Intermediate Hamiltonians for a Coulomb centre inside an attractive shell in two dimensions

In the continuum in two dimensions, H = −½∇² + V(r) in atomic units, with V(r) = −1/r − 0.3e^(−(r − 6)²). Bound the lowest level E with |m| = 1, by splitting off a solvable Coulomb Hamiltonian H₀ and projecting the rest on N functions. Errors, in brackets, are relative to the binding energy.

Bounds are rounded outwards (lower ones down, upper ones up), and the Sturmians' κ and Z in the safe direction. Errors come from the printed numbers.

Write H = H₀ + W with W > 0. By Cauchy–Schwarz, W ≥ Σ|i⟩(B⁻¹)ᵢⱼ⟨j| for any N functions, where Bᵢⱼ = ⟨i|1/W|j⟩. Bazley takes H₀'s lowest eigenstates, so the levels are bounded below by those of an N×N matrix, but capped at the first level of H₀ that is left out. Ritz's upper bound uses ⟨i|W|j⟩ in place of B⁻¹. Integrals and eigenvalues are enclosed in interval arithmetic, and errors are measured from the middle of a validated node count's interval. The tables give that matrix's lowest eigenvalue, the cap, and the resulting bounds.

For |m| = 1, −0.27078 < E < −0.27077, and the next level is between −0.1428 and −0.1427. The base potential −2.9/r leaves W = 1.9/r − 0.3e^(−(r − 6)²). H₀'s levels begin −841/450, −0.6728 and −841/2450, and its first two reduced radial functions are r^(3/2) e^(−29r/15) and (1 − 58r/75)r^(3/2) e^(−29r/25). In the first, ⟨1/W⟩ ≈ 0.544520, whose inverse 1.83648 replaces ⟨W⟩ ≈ 2.44888. For N = 2, with normalized functions, B ≈ [[0.544520, −0.206245], [−0.206245, 2.45966]] and B⁻¹ ≈ [[1.89672, 0.159042], [0.159042, 0.419896]].
N | matrix's lowest | cap | lower | Ritz | lower, next level
1 | −0.0324 | −0.6728 | −0.673 (149%) | 0.580 (314%) | −0.673 (371%)
2 | −0.3247 | −841/2450 | −0.344 (27%) | −0.223 (18%) | −0.344 (141%)
3 | −0.3336 | −841/4050 | −0.334 (23%) | −0.258 (4.7%) | −0.208 (46%)
4 | −0.3290 | −841/6050 | −0.329 (22%) | −0.259 (4.3%) | −0.182 (27%)
6 | −0.3274 | −841/11250 | −0.328 (21%) | −0.259 (4.3%) | −0.182 (27%)
The cap sets the lower bound on E at N = 1 and 2.

The deeper base −5.5/r, tuned for N = 6, has the levels −121/18, −2.42 and −121/98. In its lowest state, ⟨1/W⟩ ≈ 0.1212121, whose inverse 8.25000 replaces ⟨W⟩ ≈ 11.0000. For N = 2, with normalized functions, B ≈ [[0.121212, −0.0446658], [−0.0446658, 0.363683]] and B⁻¹ ≈ [[8.64107, 1.06126], [1.06126, 2.87999]].
N | matrix's lowest | cap | lower | Ritz | lower, next level
1 | 1.528 | −2.42 | −2.42 (794%) | 4.28 (1680%) | −2.42 (1600%)
2 | −0.0983 | −121/98 | −1.235 (356%) | −0.024 (91%) | −1.24 (769%)
3 | −0.2317 | −121/162 | −0.747 (176%) | −0.214 (21%) | −0.747 (423%)
4 | −0.27523 | −0.5 | −0.500 (85%) | −0.260 (4.0%) | −0.500 (250%)
6 | −0.27583 | −121/450 | −0.2759 (1.9%) | −0.2644 (2.4%) | −0.269 (88%)
The cap sets the lower bound on E at N = 1, 2, 3 and 4.

Bound Coulomb states are not complete, but the Sturmians Sₙ, which are r^(3/2) e^(−κr) times Laguerre polynomials orthonormal in the weight 1/r, are. With a base −Z/r, they make H₀ + ½κ² diagonal, with entries κ(n + 1.5) − Z for n = 0, 1, …. Projecting W on Sₙ/r then proves E ≥ −½κ² if that diagonal plus B⁻¹ is positive, and no omitted entry is negative. Any Z ≥ 2.9 keeps W positive, and Z is taken about as large as the omitted entries allow. The Ritz column uses its own κ, at which −½κ² is its result. For N = 1, κ = 1.16 and Z = 2.9 give the entries −1.16 and 0, and B⁻¹ ≈ 1.89471 lifts the first to 0.73. For N = 2, κ = 0.829 and Z = 2.9 give the entries −1.6565, −0.8275 and 0.0015. Then B ≈ [[0.551112, −0.0964061], [−0.0964061, 0.905862]], and the sum [[0.192435, 0.196772], [0.196772, 0.297362]] has determinant 0.019.
N | κ | Z | lower | Sturmian Ritz | time
1 | 1.16 | 2.9 | −0.673 (149%) | −0.241 (11%) | 0.1 s
2 | 0.829 | 2.9 | −0.344 (27%) | −0.252 (6.9%) | 0.4 s
3 | 0.766 | 3.44 | −0.294 (8.6%) | −0.2613 (3.5%) | 0.7 s
4 | 0.75 | 4.1 | −0.282 (4.1%) | −0.2620 (3.2%) | 0.9 s
6 | 0.7413 | 5.5 | −0.2748 (1.5%) | −0.2665 (1.6%) | 1.5 s
From below, six Sturmians beat the best result with six bound states.